Frustrating spins 1 on a strip of 5 edge-sharing triangles

All 7 sites have spin s = 1. H = Σ J Sᵢ·Sⱼ over 11 bonds:
J = 3 on 1–3, 2–4, 4–6, 5–7
J = 2 on 1–2, 3–4, 4–5, 6–7
J = x on 2–3, 3–5, 5–6
As x rises from 0, bound the first point x* at which the ground state's total spin changes.

Bounds are rounded outwards (lower ones down, upper ones up), and the intercepts and slopes of the states' lines are rounded up. Percentages come from the printed bounds.

Write H = A + xB. For x ≤ 0, Lieb–Mattis applies to the sublattices {1,4,7} and {2,3,5,6}, of spins 3×1 = 3 and 4×1 = 4, so S = 1. Let E be the lowest energy with S = 1, and F that of the other 7 sectors. Certified diagonalization (<0.1 s) gives, at x = 0:
S | multiplets | energy ≥ | slope ⟨B⟩ ≤
0 | 36 | −23.782 | 1.301
1 | 91 | −27.004 | 2.636
2 | 105 | −23.546 | 2.764
3 | 84 | −18.776 | 2.787
4 | 49 | −12.259 | 2.934
The 3 sectors left out have energy ≥ −4.373.

Split B into solvable pieces, with S(…) summing spins:
  0.5 S₃·S(2,5) ≥ −0.5×1×(2 + 1) = −1.5; likewise S₅·S(3,6)
  0.5 S₂·S₃ ≥ −0.5×1×(1 + 1) = −1; likewise S₅·S₆
Pairs in several pieces get their full J: 2×0.5 = 1 on 2–3, 3–5 (and pairs equivalent by symmetry). So B ≥ −2×1.5 − 2×1 = −5. By Weyl, F ≥ −23.782 − 5x while E's state at x = 0 gives E ≤ −27.003 + 2.636x, so x* ≥ 3.221/7.636 ≥ 0.421.

E and F are concave, so they lie above their chords and below their states' lines ⟨A⟩ + x⟨B⟩. The spin holds while one of E's lines is under F's chords, and has changed once one of F's lines is under E's chords. A coarse scan first finds the spin changed at x = 2, so start there.
x = 2: E ≥ −22.987 with line −24.123 + 0.569x, and F ≥ −23.978 (S = 0) with line −22.197 − 0.89x.
  −27.003 + 2.636x minus F's chord is −3.221 at 0 and 2.247 at 2, so x* ≥ 2×3.221/5.468 ≥ 1.17.
  −22.197 − 0.89x minus E's chord is 4.807 at 0 and −0.99 at 2, so x* ≤ 2×4.807/5.797 ≤ 1.66.
x = 1.5: E ≥ −23.557 with line −26.009 + 1.636x, and F ≥ −23.592 (S = 0) with line −22.614 − 0.651x.
  −26.009 + 1.636x minus F's chord is −2.227 at 0 and 0.037 at 1.5, so x* ≥ 1.5×2.227/2.264 ≥ 1.475.
  −22.614 − 0.651x minus E's chord is 4.39 at 0 and −0.0335 at 1.5, so x* ≤ 1.5×4.39/4.4235 ≤ 1.489.
x = 1.48: E ≥ −23.5898 with line −26.0575 + 1.6675x, and F ≥ −23.5785 (S = 0) with line −22.6303 − 0.6406x.
  [0, 1.48] is safe: at worst, at 1.48, −23.589 < −23.579.
  −26.0575 + 1.6675x minus F's chord is −0.0111 at 1.48 and 0.03575 at 1.5, so x* ≥ 1.48 + 0.02×0.0111/0.04685 ≥ 1.4847.
  −22.6303 − 0.6406x minus E's chord is 0.011412 at 1.48 and −0.0342 at 1.5, so x* ≤ 1.48 + 0.02×0.011412/0.045612 ≤ 1.4851.

So 1.4847 ≤ x* ≤ 1.4851. The width is 0.027% of the lower end, and Weyl's bound reached 28% of that end. To first order in x, S = 0 would cross at (−23.782 + 27.004)/(2.636 − 1.301) ≈ 2.41. Classical spins start to cant near 1.06. Further diagonalization finds a ground state with S = 0 at x = 1.49, 2, 3, 4 and 6; S = 1 at x = 10 and 20.